Certifying the spin gap of a C₁₁H₁₁ cation with one square in the Hubbard model

The neutral parent is C₁₁H₁₁, with the SMILES [CH2]C(=C)C=CC1=CC(=C)C1=C. Its 11 carbons, numbered in that order, have one π orbital each, and the 11 bonds are 1–2–3, 4–5–6–7–8–9, 10–11, 2–4, 6–10 and 8–10. The Hamiltonian is H = −t Σ hᵢⱼ + U Σ nᵢ↑nᵢ↓, where hᵢⱼ = Σσ (c†ᵢσ cⱼσ + h.c.) hops along a bond. Here t = 1 and U = 4, so energies are in units of t.

For 10 π electrons in this finite lattice model, E(S) is the lowest energy with total spin S. Which spin lies lowest, and by how much?

Bounds are rounded outwards (lower ones down, upper ones up). Gaps and ratios come from the rounded numbers.

The Hückel levels are ±2.367, ±1.848, ±1.119, ±0.765, ±0.377 and 0, so 10 free electrons close a shell below a gap of 0.377. Atom by atom, the frontier orbitals are (0.24, 0.09, 0.24, −0.44, −0.26, 0.35, 0.46, −0.17, −0.45, −0.08, −0.20) at −0.377 and (0.71, 0, −0.71, 0, 0, 0, 0, 0, 0, 0, 0) at 0. The table has the first four of the six possible spins.

S | multiplets | free electrons | E(S) ≤ (Lanczos vector)
0 | 60,984 | −12.95 | −6.947
1 | 98,010 | −12.58 | −7.055
2 | 45,375 | −11.43 | −6.524
3 | 8,470 | −9.55 | −5.721

The trial states suggest Δ = E(0) − E(1) ≈ 0.108, but a positive lower bound on Δ needs a lower bound on E(0) above −7.055. We minimize ⟨H⟩ over moments for which ⟨A†B⟩ is a positive semidefinite matrix, and verify the dual solution in interval arithmetic. The sector enters as ⟨A†Z⟩ = 0 for Z = Σnᵢ − 10 and the total Sᶻ − S and S⁺, which annihilate a multiplet's top state. Moments are averaged over the symmetry (1↔3). Rung 0 draws A and B from 1, cᵢσ, nᵢ, nᵢ↑nᵢ↓, cᵢ↑cᵢ↓ and the spins Sᵢ, and each later rung adds a family, all together with adjoints, spin-rotated images and i ↔ j.

rung | added | moments | seconds | E(0) ≥ | E(1) ≥ | Δ ≥ | Δ ≤
0 | – | 341 and 625 | 0.8 | −12.955 | −12.578 | −5.900 | 5.631
1 | nᵢ↓cᵢ↑ on the 11 atoms | 478 and 899 | 1.2 | −8.389 | −8.215 | −1.334 | 1.268
2 | Sᶻᵢcⱼ↑ + S⁻ᵢcⱼ↓ on the 11 bonds | 972 and 1927 | 6.4 | −7.716 | −7.601 | −0.661 | 0.654
3 | Sᶻᵢcₖ↑ + S⁻ᵢcₖ↓ on the 13 pairs i, k two bonds apart | 1892 and 3963 | 34 | −7.503 | −7.436 | −0.448 | 0.489

No rung proves Δ > 0: the last leaves 0.556 between the bounds on E(0), which is 5.1 times the expected gap. The differences of each rung's two lower bounds, −0.174, −0.115 and −0.067 from rung 1 on, are only estimates, and rungs 1, 2 and 3 have the sign opposite to the trial states'.

Fixing Sᶻ = 0 alone could never prove this order, since the triplet has such a component too. At rung 2 the bound with no condition on the spin is −7.717, against −7.716 for S = 0.

Some uncertified moments at rung 3, beside the symmetry-averaged trial states', are:

moment | S = 0, optimum | S = 0, trial | S = 1, optimum | S = 1, trial
⟨Sᶻ₁⟩ | 0.000 | 0.000 | 0.310 | 0.349
⟨Sᶻ₂⟩ | 0.000 | 0.000 | −0.064 | −0.111
⟨Sᶻ₄⟩ | 0.000 | 0.000 | 0.093 | 0.139
⟨Sᶻ₅⟩ | 0.000 | 0.000 | 0.021 | −0.009
⟨Sᶻ₆⟩ | 0.000 | 0.000 | 0.025 | 0.018
⟨Sᶻ₇⟩ | 0.000 | 0.000 | 0.129 | 0.173
⟨Sᶻ₈⟩ | 0.000 | 0.000 | −0.019 | −0.058
⟨Sᶻ₉⟩ | 0.000 | 0.000 | 0.139 | 0.163
⟨h₁₂⟩ | 0.962 | 0.985 | 0.930 | 0.939
⟨h₂₄⟩ | 0.861 | 0.691 | 0.900 | 0.850
⟨h₄₅⟩ | 1.126 | 1.196 | 1.091 | 1.105
⟨h₅₆⟩ | 0.968 | 0.978 | 0.987 | 1.026
⟨h₆₇⟩ | 0.900 | 0.764 | 0.868 | 0.896
⟨h₆,₁₀⟩ | 0.703 | 0.734 | 0.710 | 0.656
⟨h₇₈⟩ | 0.833 | 0.872 | 0.842 | 0.821
⟨h₈₉⟩ | 1.156 | 1.132 | 1.135 | 1.195
electrons per orbital at −0.765 | 1.590 | 1.658 | 1.569 | 1.666
electrons per orbital at −0.377 | 1.197 | 0.930 | 1.111 | 0.954
electrons per orbital at 0.000 | 0.898 | 1.000 | 0.970 | 1.000
electrons per orbital at 0.377 | 0.299 | 0.298 | 0.347 | 0.239

For other values of U the first rungs give these lower bounds on Δ.

U | E(1) ≤ | E(0) ≤ | difference | rung 1 | rung 2
1 | −10.678 | −10.818 | −0.140 | −0.422 | −0.245
2 | −9.158 | −9.141 | 0.017 | −0.763 | −0.372
8 | −5.022 | −4.948 | 0.074 | −1.842 | −0.905
16 | −3.687 | −3.643 | 0.044 | −2.037 | −0.943